How much charge puts SH¹⁶⁺'s 4fφ level at −8?

An electron in ℝ³ has H = −½Δ − λ(16/r_A + 1/r_B) in atomic units, with A and B fixed 0.25 apart. 4fφ is the lowest level with axial angular momentum 3. We enclose the coupling λ at which its energy is −8.

Bounds are rounded outwards (lower ones down, upper ones up), and the denominator ⟨P·WP⟩ is rounded down. Gaps come from the printed bounds.

Put ξ = (r_A+r_B)/0.25, η = (r_B−r_A)/0.25 and ψ = (x+iy)³e^(−0.5ξ)P(ξ,η), with AB along z. Times 2r_Ar_B, the equation becomes LP = λWP, with W = 4.25ξ + 3.75η ≥ 0.5 and
LP = −(ξ²−1)(P_ξξ − P_ξ) − 8ξ(P_ξ − 0.5P) − (1−η²)(P_ηη − 0.25P) + 8ηP_η.
L is symmetric for the weight [(ξ²−1)(1−η²)]³e^(−ξ), under which ξ and η are independent, with ⟨ξ⟩ = 266/37, ⟨ξ²⟩ = 2165/37, ⟨η²⟩ = 1/9, ⟨η⁴⟩ = 1/33, ⟨η⁶⟩ = 5/429 and ⟨η⁸⟩ = 7/1287.

λ is the lowest eigenvalue of this problem, and Temple's bound needs a floor ρ under the second. The values of 1/λ are the eigenvalues of the attraction relative to −½Δ + 8. For one charge Z they are (1/4)Z times 1/4 (once), 1/5, 1/6, …, from hydrogen's levels at m = 3. By Weyl's inequality, the sum's second is at most A's second plus B's first. So 1/λ₂ ≤ (4)(1/5) + (1/4)(1/4), and ρ = 80/69 will do. Adding the two top ones already gives λ ≥ 16/17.

L acts as
L(1) = 0.25 + 4ξ − 0.25η²,
L(η) = 8.25η + 4ξη − 0.25η³,
L(η²) = −2 + 18.25η² + 4ξη² − 0.25η⁴,
so P = 9 + 4η + η² has LP = 0.25 + 36ξ + 33η + 16ξη + 16η² + 4ξη² − η³ − 0.25η⁴ and WP = 38.25ξ + 33.75η + 17ξη + 15η² + 4.25ξη² + 3.75η³.
Then ⟨P·LP⟩/⟨P·WP⟩ ≈ 2472.042/2622.139, the mean, is between 0.94275 and 0.94276, so λ ≤ 0.94276. The residual f = LP − 0.94WP is
0.25 + 0.045ξ + 1.275η + 0.02ξη + 1.9η² + 0.005ξη² − 4.525η³ − 0.25η⁴.
Averaged over η, f² is about 0.333 + 0.0418ξ + 0.00212ξ², and its exact coefficients give ⟨f²⟩ ≤ 0.758. The variance is at most ⟨f²/W⟩/⟨P·WP⟩, and W ≥ 0.5 puts that under 0.758/(0.5×2622.139) ≤ 0.000579. Temple's bound, mean − variance/(ρ − mean), is λ ≥ 0.94275 − 0.000579/(80/69 − 0.94276) ≥ 0.9400, still short of 16/17.

Goerisch's device recovers what W ≥ 0.5 wastes: for any polynomial w, ⟨f²/W⟩ ≤ 2⟨fw⟩ − ⟨Ww²⟩ + ⟨(f−Ww)²⟩/0.5. From 1.52 at w = 0, the best w of degrees (0,1) in ξ and η gives 0.324 (λ ≥ 0.94217), (1,2) gives 0.189 (λ ≥ 0.94241), (1,4) gives 0.0432 (λ ≥ 0.94267), (2,6) gives 0.0312 (λ ≥ 0.94269) and (4,8) gives 0.0270 (λ ≥ 0.94270).

At w = 0, dropping any term but the 9 from 9 + 4η + η² leaves [0.475, 0.949] without 4η and [0.922, 0.943] without η².

Lehmann's method maximizes Temple's bound over all P of given degrees in ξ and η, still with ρ = 80/69. The small w has the same degrees as P, and the large w, which the gap refers to, one more in ξ and two more in η. Each row raises whichever degree turns out to help more.
degrees | λ ≥ (small w) | λ ≥ (large w) | λ ≤ | gap/λ | time
(0,0) | 0.511 | 0.929 | 0.949 | 2.1% | 2 ms
(0,1) | 0.93038 | 0.94218 | 0.94286 | 0.072% | 3 ms
(0,2) | 0.942488 | 0.942730 | 0.942757 | 0.0029% | 4 ms
(1,2) | 0.9426810 | 0.9427456 | 0.9427552 | 0.0010% | 10 ms
(1,3) | 0.9427381 | 0.9427499 | 0.9427545 | 0.00049% | 20 ms
(2,3) | 0.9427495 | 0.9427528 | 0.9427543 | 0.00016% | 40 ms
(3,3) | 0.94275233 | 0.94275376 | 0.94275429 | 5.6×10⁻⁵% | 70 ms
(4,3) | 0.94275316 | 0.94275405 | 0.94275428 | 2.4×10⁻⁵% | 0.1 s
(5,3) | 0.94275345 | 0.94275416 | 0.94275428 | 1.3×10⁻⁵% | 0.2 s

By scaling, charges 16 and 1 at the distance 0.25λ have the energy (−8)/λ². By the virial theorem, distance times energy falls as they part, so SH¹⁶⁺ at 0.25 has 4fφ below (−8)/0.942755 ≤ −8.485.